Is there a complete gap above band 1 of an oblique lattice with plane group p1?

An atom in the infinite continuum has H = −∇² + V with

V = −sin x + 0.5 sin y + 0.4 sin(x − y).

The coordinates are the phases bᵢ·r of the cell's reciprocal basis, so ∇² = ∂x² + 0.5∂x∂y + 2∂y², with energies in units of ħ²b₁²/2m. Reciprocal vectors G = (h, j) have integer entries, and |G|² = h² + 0.5hj + 2j². Bound Δ = min E₂(k) − max E₁(k), over the whole Brillouin zone of the primitive cell. Γ is the point k = 0.

Bounds are rounded outwards (lower ones down, upper ones up), and squared distances are rounded up. Percentages and bounds on Δ come from the printed numbers, unless marked “before rounding” or “by slope”.

Term by term V ≥ −(1×1 + 0.5×1 + 0.4×1) = −1.9, and subdividing the cell proves V ≥ v = −1.69. Treated as separate oscillators (uncertified), the wells give Δ ≈ 1.5.

well at (in units of π) | per primitive cell | V | curvatures κ | quanta √(2κ) | lowest level
(0.59, 1.32) | 1 | −1.68 | 1.07, 1.48 | 1.46, 1.72 | −0.09

Symmetry and time reversal leave 1/2 of the zone, a polygon with corners (4/31, −16/31), (−4/31, 16/31), (19/31, −14/31), (12/31, 14/31) and (12/31, −17/31), where |k|² ≤ 20/31. Plane waves up to a cutoff give upper bounds. On the rest H(k) ≥ d(G) = (|G| − |k|max)² − 1.69. If every d exceeds 0.9, subtracting Σ V|G⟩⟨G|V/(d − 0.9) over them (Schur) gives a lower matrix, whose levels below 0.9 are lower bounds at every k. Where a coarse search puts the edges, the two matrices give:

G² up to | waves | least d | E₁ at (1/2, −1/2) | E₂ at (0, 1/2)
5 | 13 | (√7 − 0.803)² − 1.69 ≈ 1.7 | [−0.225, −0.184] | [0.327, 0.367]
10 | 27 | (√12.5 − 0.803)² − 1.69 ≈ 5.8 | [−0.19858, −0.19827] | [0.35270, 0.35281]
20.5 | 51 | (√22.5 − 0.803)² − 1.69 ≈ 13.8 | [−0.198482, −0.198479] | [0.352736, 0.352737]

With 51 waves, the symmetry points and corners show that Δ ≤ 0.353 + 0.199 = 0.552:

k | levels for V = 0 | E₁ | E₂
Γ | 0, 1 (×2) | [−0.475, −0.474] | [0.809, 0.810]
(1/2, 0) | 1/4 (×2) | [−0.445, −0.444] | [0.498, 0.499]
(0, 1/2) | 1/2 (×2) | [−0.217, −0.216] | [0.352, 0.353]
(1/2, −1/2) | 5/8 (×2) | [−0.199, −0.198] | [0.381, 0.382]
(4/31, −16/31) | 16/31 (×2) | [−0.215, −0.214] | [0.357, 0.358]
(19/31, −14/31) | 20/31 (×3) | [−0.209, −0.208] | [0.391, 0.392]

In between, use that H(k) − |k|² is affine in k. Cut the domain into six cells and freeze the lowest state of each centre. Its energy is at least E₁ and convex in k, so the corners prove E₁ ≤ −0.012:

corners | top Ritz value there
(0, 0), (−4/31, 16/31), (12/31, 14/31) | −0.357, −0.068, −0.044
(4/31, −16/31), (0, 0), (8/31, −1/31) | −0.012, −0.454, −0.425
(4/31, −16/31), (19/31, −14/31), (8/31, −1/31) | −0.040, −0.090, −0.370
(4/31, −16/31), (19/31, −14/31), (12/31, −17/31) | −0.148, −0.123, −0.197
(8/31, −1/31), (0, 0), (12/31, 14/31) | −0.447, −0.412, −0.018
(8/31, −1/31), (19/31, −14/31), (12/31, 14/31) | −0.425, −0.043, −0.037

For E₂, cut the domain afresh, and in each cell add to the lower matrix a large multiple of the projector on the centre's lowest state. That has rank one, so the least eigenvalue μ is still at most E₂. For any point c, μ − |k − c|² is concave in k, so its least value at the corners bounds the whole cell. With rounded entries this gives E₂ ≥ −0.144:

corners | μ there | c | squared distance to c | least difference
(0, 0), (−4/31, 16/31), (12/31, 14/31) | 0.781, 0.241, 0.333 | (0.04, 0.5) | 0.512, 0.028, 0.117 | 0.213
(4/31, −16/31), (0, 0), (8/31, −1/31) | 0.170, 0.804, 0.595 | (0.14, −0.47) | 0.005, 0.429, 0.424 | 0.165
(4/31, −16/31), (19/31, −14/31), (8/31, −1/31) | 0.236, 0.339, 0.614 | (0.27, −0.48) | 0.026, 0.125, 0.399 | 0.210
(4/31, −16/31), (19/31, −14/31), (12/31, −17/31) | 0.355, 0.378, 0.379 | (0.35, −0.49) | 0.054, 0.078, 0.008 | 0.300
(8/31, −1/31), (0, 0), (12/31, 14/31) | 0.615, 0.759, 0.271 | (0.37, 0.37) | 0.359, 0.480, 0.015 | 0.256
(8/31, −1/31), (19/31, −14/31), (12/31, 14/31) | 0.583, 0.255, 0.252 | (0.5, 0) | 0.065, 0.396, 0.396 | −0.144

Conversely, E₁ ≥ −0.1984817 at (1/2, −1/2) and E₂ ≤ 0.3527366 at (0, 1/2), so Δ ≤ 0.5512183. The slack is the distance to that, as a share of its size. Now bisect the worst cell repeatedly, each half keeping its parent's bound if that is better. Here the corner values and distances aren't rounded. For comparison, the last column uses only that √(E + 1.69) has slope at most 1 in k, with at least as many cells.

cells | max E₁ ≤ | min E₂ ≥ | Δ ≥ | slack | time | Δ ≥, by slope
3 + 3 | 0.131 | −0.379 | −0.510 | 193% | 21 ms | −3.897
6 + 6 | −0.012 | −0.141 | −0.129 | 123% | 54 ms | −2.415
24 + 24 | −0.123 | 0.298 | 0.421 | 24% | 0.3 s | −0.591
100 + 100 | −0.1969 | 0.3523 | 0.5492 | 0.37% | 1.3 s | 0.150
400 + 400 | −0.1984791 | 0.3527360 | 0.5512151 | 0.00058% | 4.8 s | 0.425

So 0.5512151 ≤ Δ ≤ 0.5512183, and the gap is complete. Before rounding, the cutoff's uncertainty in the two levels behind the upper bound makes up nearly all of this interval. Discarding the cells whose bounds rule them out puts the maximum within 0.036 of (1/2, −1/2) and the minimum within 0.004 of (0, 1/2), up to symmetry, so the gap is indirect. The oscillator estimate is about 2.7 times the gap.

The same proof at other depths gives:

V scaled by | max E₁ | min E₂ | Δ
0.25 | [0.495, 0.497] | [0.357, 0.361] | [−0.140, −0.134]
0.5 | [0.287, 0.289] | [0.440, 0.441] | [0.151, 0.154]
0.75 | [0.052, 0.053] | [0.436, 0.438] | [0.383, 0.386]
1 | [−0.1984817, −0.1984791] | [0.3527360, 0.3527366] | [0.5512151, 0.5512183]

The gap opens between 0.25 and 0.5 times this depth.